Exactly solvable pieces for the spin-2 Heisenberg model on the maple-leaf lattice with the diameters of its hexagons, J = (3/4, 1, 1/4, 1)

Spins 2 sit on the infinite maple-leaf lattice with the diameters of its hexagons. Its 2D cell has six sites (A1 to A6), and A4(1,1) is A4 shifted by (1,1) cells. Each cell's 18 bonds form four symmetry classes:
class 1, J₁ = 3/4: A1–A3, A1–A6, A2–A4, A2–A5, A3–A6, A4–A5 (making triangles)
class 2, J₂ = 1: A1–A2, A3–A4(1,1), A5–A6(0,−1) (making dimers)
class 3, J₃ = 1/4: A1–A4(1,1), A1–A5, A2–A3(−1,−1), A2–A6, A3–A5(0,1), A4–A6(0,−1) (making hexagons)
class 4, J₄ = 1: A1–A2(1,0), A3–A4(1,2), A5–A6(1,0) (diameters, making dimers)
H = Σ J Sᵢ·Sⱼ counts each bond once, with ħ = 1. Bound the ground-state energy per site, e.

Decimal bounds are rounded outwards (lower ones down, upper ones up). Gaps and percentages come from the printed numbers.

Let cₖ be the mean of ⟨S·S⟩ over class k. The classes have 1, 1/2, 1 and 1/2 bonds per site, so e = (3/4)c₁ + (1/2)c₂ + (1/4)c₃ + (1/2)c₄. An operator inequality on a small piece, averaged over its symmetry copies, constrains c₁, c₂, c₃ and c₄ in any state. Minimizing e under such constraints gives a lower bound. A piece's sites are numbered as listed, and a sum of spins shares its letter with its quantum number.

Single bonds allow −6 ≤ c₁, c₂, c₃, c₄ ≤ 4, so e ≥ −12, with the optimum c = (−6, −6, −6, −6).

Stars.
(a) On the four-arm star {A1, A2, A3, A6, A2(1,0)}, K = S₂+S₃+S₄+S₅ and T = S₁+K give S₁·K = (1/2)T(T+1) − (1/2)K(K+1) − 3, with minimum −18 at (K, T) = (8, 6) (next −16 at (7, 5), then −14 at (6, 4)). Its bonds 1–3, 1–4 (class 1), 1–2 (class 2) and 1–5 (class 4) give 2c₁ + c₂ + c₄ ≥ −18, which the last optimum's −24 violates.
(b) The four-arm star {A1, A2, A5, A2(1,0), A4(1,1)} has the levels of (a). Its bonds 1–2 (class 2), 1–3, 1–5 (class 3) and 1–4 (class 4) give c₂ + 2c₃ + c₄ ≥ −18, which the last optimum's −24 violates.
By (a) and (b), e = (3/8)(2c₁ + c₂ + c₄) + (1/8)(c₂ + 2c₃ + c₄) ≥ −27/4 − 9/4 = −9, now at c = (−4, −4, −4, −6).

Simplices.
(c) On the triangle {A1, A2, A5}, T = S₁+S₂+S₃ gives S₁·S₂ + S₁·S₃ + S₂·S₃ = (1/2)T(T+1) − 9, with minimum −9 at T = 0 (next −8 at 1, then −6 at 2). Its bonds 2–3 (class 1), 1–2 (class 2) and 1–3 (class 3) give c₁ + c₂ + c₃ ≥ −9, which the last optimum's −12 violates.
(d) The triangle {A1, A3, A6} has the levels of (c). Its three bonds of class 1 give 3c₁ ≥ −9, which the last optimum's −12 violates.
The new optimum also rests on a piece of an earlier kind.
(e) On the two-arm star {A1, A2, A2(1,0)}, K = S₂+S₃ and T = S₁+K give S₁·K = (1/2)T(T+1) − (1/2)K(K+1) − 3, with minimum −10 at (K, T) = (4, 2) (next −8 at (3, 1), then −7 at (4, 3)). Its bonds 1–2 (class 2) and 1–3 (class 4) give c₂ + c₄ ≥ −10, which the last optimum's −10 just meets.
By c₄ ≥ −6, (e), (c) and (d), e = (1/4)c₄ + (1/4)(c₂ + c₄) + (1/4)(c₁ + c₂ + c₃) + (1/6)(3c₁) ≥ −3/2 − 5/2 − 9/4 − 3/2 = −31/4, now at c = (−3, −4, −2, −6).

Complete multipartite pieces gain nothing, as c = (−3, −4, −2, −6) still satisfies all 5 inequalities kept for these pieces, which aren't listed here.

Pieces with weighted inner bonds.
(f) On the tailed triangle {A1, A2(1,0), A2, A6}, K = S₃+S₄, L = S₂+K and T = S₁+L give 2S₁·L + S₃·S₄ = T(T+1) − L(L+1) + (1/2)K(K+1) − 12, with minimum −24 at (K, L, T) = (3, 5, 3) and (4, 6, 4) (next −23 at (2, 4, 2)). Its bonds 1–4 (class 1), 1–3 (class 2), 3–4 (class 3) and 1–2 (class 4), counted with their weights, give 2c₁ + 2c₂ + c₃ + 2c₄ ≥ −24, which the last optimum's −28 violates.
(g) On the tailed triangle {A1, A2(1,0), A2, A6}, K = S₃+S₄, L = S₂+K and T = S₁+L give 3S₁·L + 2S₃·S₄ = (3/2)T(T+1) − (3/2)L(L+1) + K(K+1) − 21, with minimum −36 at (K, L, T) = (2, 4, 2) and (3, 5, 3) (next −34 at (1, 3, 1) and (4, 6, 4)). Its bonds 1–4 (class 1), 1–3 (class 2), 3–4 (class 3) and 1–2 (class 4), counted with their weights, give 3c₁ + 3c₂ + 2c₃ + 3c₄ ≥ −36, which the last optimum's −43 violates.
(h) On the 5-site piece {A1, A2(1,0), A6, A2, A3}, K = S₄+S₅, L = S₃+K, M = S₂+L and T = S₁+M give 5S₁·M + 2S₃·K = (5/2)T(T+1) − (5/2)M(M+1) + L(L+1) − K(K+1) − 21, with minimum −76 at (K, L, M, T) = (4, 4, 6, 4) and (4, 5, 7, 5) (next −74 at (4, 3, 5, 3) and (4, 6, 8, 6)). Its bonds 1–3, 1–5, 3–5 (class 1), 1–4 (class 2), 3–4 (class 3) and 1–2 (class 4), counted with their weights, give 12c₁ + 5c₂ + 2c₃ + 5c₄ ≥ −76, which the last optimum's −90 violates.
By (f), (g) and (h), e = (3/28)(2c₁ + 2c₂ + c₃ + 2c₄) + (1/28)(3c₁ + 3c₂ + 2c₃ + 3c₄) + (1/28)(12c₁ + 5c₂ + 2c₃ + 5c₄) ≥ −18/7 − 9/7 − 19/7 = −46/7, now at c = (−16/7, −5, 0, −33/7).

Trial states give upper bounds.
Point the spins in a plane, with A1 at 0°, A2 at 180°, A3 at 120°, A4 at 300°, A5 at 60°, A6 at 240° in every cell. Then c₁ = 4cos 120°, c₂ = 4cos 180°, c₃ = 4cos 60° and c₄ = 4cos 180°, so e ≤ −5.
Put A2, A4 and A6 down and A1, A3 and A5 up in every cell. Then 4 of 6, 3 of 3, 2 of 6 and 3 of 3 bonds are antiparallel, so c = (−4/3, −4, 4/3, −4) and e ≤ −14/3 < −4.6666.
On each antiparallel bond of class 1, 2 or 4, with i up and j down, now apply exp(−2iθ SˣᵢSʸⱼ), and write s = sin θ, u = cos θ. These gates commute, and a partner of spin S shortens a site's mean spin by u^(2S). Summing 2S over a site's partners gives m = 12 (A1, A2, A3, A4) and 16 (A5, A6). With g = uᵐ⁻¹, a gated bond's ⟨S·S⟩ is multiplied by gᵢgⱼ + s(gᵢ + gⱼ), and any other's by u^(2S) for each partner that its ends don't share:
  c₁ = (4/3)u¹⁶ − (8/3)u²⁶ − (8/3)su¹¹ − (8/3)su¹⁵
  c₂ = −(8/3)u²² − (4/3)u³⁰ − (16/3)su¹¹ − (8/3)su¹⁵
  c₃ = (8/3)u²⁰ − (4/3)u²⁴
  c₄ = −(8/3)u²² − (4/3)u³⁰ − (16/3)su¹¹ − (8/3)su¹⁵
At s = 0.09, c ≈ (−1.6051, −4.3035, 1.2490, −4.3035) and e ≤ −5.1950.

Each row keeps the pieces above it, except in the last column. Gaps run from the exact fractions above to the −5.1950 of the gated state, relative to its magnitude.
pieces added | inequalities kept for these pieces (the strongest for each left side) | e ≥ | gap | e ≥ from these and single bonds
single bonds | 8 | −12.0000 | 131% | −12.0000
stars | 28 | −9.0000 | 73% | −9.0000
simplices | 2 | −7.7500 | 49% | −8.2500
complete multipartite pieces | 5 | −7.7500 | 49% | −11.0000
pieces with weighted inner bonds | 439 | −6.5715 | 26% | −6.5715
The last column also rests on:
  2c₁ + c₂ + c₃ ≥ −20, from equal weights on the square {A1, A3, A6, A4(1,1)} (opposite corners first)
  for simplices, e = (1/4)c₂ + (1/2)c₄ + (1/4)(c₁ + c₂ + c₃) + (1/6)(3c₁) ≥ −3/2 − 3 − 9/4 − 3/2 = −33/4
  for complete multipartite pieces, e = (1/4)c₁ + (1/4)c₂ + (1/2)c₄ + (1/4)(2c₁ + c₂ + c₃) ≥ −3/2 − 3/2 − 3 − 5 = −11
Of the inequalities kept in all rows together, 465 aren't printed above, as no bound in the table needs them.

So −6.5715 ≤ e ≤ −5.1950. The gated state leaves slack 4.8248 in (f), 7.8617 in (g) and 16.2018 in (h). Multiplied by 3/28, 1/28 and 1/28, that is 38%, 20% and 42% of the gap of 1.3765. With e ≤ −5.1950, single bonds and the lettered inequalities force −3.000 ≤ c₁ ≤ 1.074; c₂ ≤ 3.110; c₄ ≤ 0.110.

Varying J₁ alone also uses:
  c₁ + 2c₂ + 2c₃ + 2c₄ ≥ −24, from weights 2 (1–2, 1–3, 1–4) and 1 (3–4) on the tailed triangle {A1, A2(1,0), A2, A5}
  2c₁ + 3c₂ + 3c₃ + 3c₄ ≥ −36, from weights 3 (1–2, 1–3, 1–4) and 2 (3–4) on the tailed triangle {A1, A2(1,0), A2, A5}
  5c₁ + 2c₂ + c₃ + 2c₄ ≥ −31, from weights 2 (1–2, 1–3, 1–4, 1–5) and 1 (3–4, 3–5) on the 5-site piece {A1, A2(1,0), A6, A2, A3}
The bound is then a broken line:
J₁ | optimal c | e ≥
0 to 1/8 | (4, −6, −4, −4) | −6 + 4J₁
1/8 to 1/6 | (0, −5, −2, −5) | −11/2
1/6 to 3/8 | (−6/5, −4, −6/5, −6) | −53/10 − (6/5)J₁
3/8 to 1/2 | (−2, −4, 0, −6) | −5 − 2J₁
1/2 to 15/16 | (−16/7, −5, 0, −33/7) | −34/7 − (16/7)J₁
15/16 to 5/4 | (−12/5, −23/5, −3/5, −23/5) | −19/4 − (12/5)J₁
5/4 to 2 | (−3, −4, 0, −4) | −4 − 3J₁